A one-dimensional mixture of four Bose gases and one Fermi gas with contact repulsion

Spinless particles fill an infinite line, with ħ = 1, total density 1 and pair potentials λc δ(x − x′). We bound the ground-state energy per particle, E, at λ = 0.05, 0.2, 1 and 2.

Species | Density | Mass | c with A | c with B | c with C | c with D | c with E
A (boson) | 0.1 | 1 | 6 | 4 | 6 | 3 | 0
B (boson) | 0.1 | 0.5 | 4 | 5 | 3 | 0 | 0
C (boson) | 0.1 | 5 | 6 | 3 | 8 | 2 | 3
D (boson) | 0.5 | 1 | 3 | 0 | 2 | 3 | 3
E (fermion) | 0.2 | 5 | 0 | 0 | 3 | 3 | –

Bounds on E and e(γ) are rounded outwards (lower ones down, upper ones up). Gaps come from the printed numbers.

A Lieb–Liniger gas of density n, inverse mass μ and coupling g has the energy density μn³e(γ)/2, with γ = g/(μn). Here e rises from γ at weak coupling to π²/3, and is enclosed from its integral equation, at the unrounded γ. The lowest state of any symmetry is bosonic, so this is a lower bound for any set of species that share μ and g. Split H into such pieces, where the μ's of those that hold a species add to at most its 1/mass, and the g's of those that hold a pair to at most its λc. The pieces' energies add to a lower bound. Like fermions never meet, so their coupling counts as ∞.

λ | Piece | n | μ | g | γ | e(γ) ≥ | Energy
0.05 | ABC | 0.3 | 0.017 | 0.026 | 5.10 | 1.784 | 0.00041
0.05 | CDE | 0.8 | 0.17 | 0.1 | 0.735 | 0.5022 | 0.02186
0.05 | AB | 0.2 | 0.49 | 0.174 | 1.78 | 0.9695 | 0.00190
0.05 | AD | 0.6 | 0.465 | 0.042 | 0.151 | 0.1272 | 0.00639
0.05 | CE | 0.3 | 0.012 | 0.05 | 13.9 | 2.526 | 0.00041
0.05 | DE | 0.7 | 0.0174 | 0.008 | 0.657 | 0.4584 | 0.00137
0.05 | A | 0.1 | 0.028 | 0.058 | 20.7 | 2.740 | 0.00004
0.05 | B | 0.1 | 1.493 | 0.05 | 0.335 | 0.2598 | 0.00019
0.05 | C | 0.1 | 0.001 | 0.224 | 2240 | 3.284 | 2×10⁻⁶
0.05 | E | 0.2 | 0.0006 | ∞ | ∞ | 3.289 | 0.00001
So E ≥ 0.0325. Unused coupling: AC 0.274, AD 0.108, BC 0.124, DE 0.042.
0.2 | CDE | 0.8 | 0.2 | 0.34 | 2.13 | 1.092 | 0.0559
0.2 | AB | 0.2 | 0.2 | 0.42 | 10.5 | 2.344 | 0.0019
0.2 | AD | 0.6 | 0.8 | 0.26 | 0.542 | 0.3912 | 0.0338
0.2 | B | 0.1 | 1.8 | 0.58 | 3.22 | 1.408 | 0.0013
So E ≥ 0.092. Unused coupling: AA 0.52, AB 0.38, AC 1.2, AD 0.34, BC 0.6, CC 1.26, CD 0.06, CE 0.26, DE 0.26.
1 | CDE | 0.8 | 0.2 | 1.1 | 6.88 | 2.028 | 0.1038
1 | AB | 0.2 | 0.2 | 1.7 | 42.5 | 3.001 | 0.0024
1 | AD | 0.6 | 0.8 | 1.9 | 3.96 | 1.575 | 0.1361
1 | B | 0.1 | 1.8 | 3.3 | 18.3 | 2.681 | 0.0024
So E ≥ 0.244. Unused coupling: AA 2.4, AB 2.3, AC 6, AD 1.1, BC 3, CC 6.9, CD 0.9, CE 1.9, DE 1.9.
2 | CDE | 0.8 | 0.2 | 1.9 | 11.9 | 2.427 | 0.1243
2 | AB | 0.2 | 0.2 | 3.1 | 77.5 | 3.126 | 0.0025
2 | AD | 0.6 | 0.8 | 4.07 | 8.48 | 2.190 | 0.1892
2 | B | 0.1 | 1.8 | 6.9 | 38.3 | 2.972 | 0.0027
So E ≥ 0.318. Unused coupling: AA 4.83, AB 4.9, AC 12, AD 1.93, BC 6, CC 14.1, CD 2.1, CE 4.1, DD 0.03, DE 4.1.

From above, a group of species shares one Lieb–Liniger wavefunction, with μ averaged over its particles and g over its pairs. Groups that overlap are independent, and add the mean field λc n n′ for each two of their species. Separate domains divide the line; n is then the density inside one, and its energy is weighted by its share.

λ | Group | Domain (share) | n | μ | g | γ | e(γ) ≤ | Energy
0.05 | AC | 1 (1) | 0.2 | 0.6 | 0.325 | 2.71 | 1.2726 | 0.00305
0.05 | B | 1 (1) | 0.1 | 2 | 0.25 | 1.25 | 0.75584 | 0.00076
0.05 | D | 1 (1) | 0.5 | 1 | 0.15 | 0.300 | 0.23608 | 0.01476
0.05 | E | 1 (1) | 0.2 | 0.2 | ∞ | ∞ | 3.2899 | 0.00263
Mean field adds 0.03400, so E ≤ 0.0552.
0.2 | A | 1 (0.32) | 5/16 | 1 | 1.2 | 3.84 | 1.552 | 0.0076
0.2 | E | 1 (0.32) | 0.625 | 0.2 | ∞ | ∞ | 3.290 | 0.0257
0.2 | B | 2 (0.56) | 5/28 | 2 | 1 | 2.80 | 1.299 | 0.0041
0.2 | D | 2 (0.56) | 25/28 | 1 | 0.6 | 0.672 | 0.4672 | 0.0931
0.2 | C | 3 (0.12) | 5/6 | 0.2 | 1.6 | 9.60 | 2.282 | 0.0158
So E ≤ 0.147.
1 | A | 1 (0.24) | 5/12 | 1 | 6 | 14.4 | 2.549 | 0.0221
1 | E | 1 (0.24) | 5/6 | 0.2 | ∞ | ∞ | 3.290 | 0.0457
1 | B | 2 (0.66) | 5/33 | 2 | 5 | 16.5 | 2.626 | 0.0060
1 | D | 2 (0.66) | 25/33 | 1 | 3 | 3.96 | 1.577 | 0.2263
1 | C | 3 (0.1) | 1 | 0.2 | 8 | 40.0 | 2.985 | 0.0299
So E ≤ 0.330.
2 | A | 1 (0.22) | 5/11 | 1 | 12 | 26.4 | 2.846 | 0.0294
2 | E | 1 (0.22) | 10/11 | 0.2 | ∞ | ∞ | 3.290 | 0.0544
2 | B | 2 (0.68) | 5/34 | 2 | 10 | 34.0 | 2.936 | 0.0063
2 | D | 2 (0.68) | 25/34 | 1 | 6 | 8.16 | 2.162 | 0.2922
2 | C | 3 (0.1) | 1 | 0.2 | 16 | 80.0 | 3.132 | 0.0313
So E ≤ 0.414.

Method | λ = 0.05 | λ = 0.2 | λ = 1 | λ = 2
E ≥, pieces of one species (0.1 s per λ) | 0.0190 | 0.051 | 0.127 | 0.159
E ≥, pieces of up to two species (0.1 s) | 0.0279 | 0.080 | 0.217 | 0.283
E ≥, pieces of up to three species (0.2 s) | 0.0325 | 0.092 | 0.244 | 0.318
E ≥, pieces of up to four species (0.2 s) | 0.0325 | 0.092 | 0.244 | 0.318
E ≥, pieces of up to five species (0.2 s) | 0.0325 | 0.092 | 0.244 | 0.318
E ≤, all independent | 0.0561 | 0.200 | 0.868 | 1.640
E ≤, one group | 1.4147 | 1.415 | 1.415 | 1.415
E ≤, all apart | 0.1010 | 0.256 | 0.631 | 0.822
E ≤, best grouping | 0.0552 | 0.147 | 0.330 | 0.414
best gap/upper bound | 41% | 37% | 26% | 23%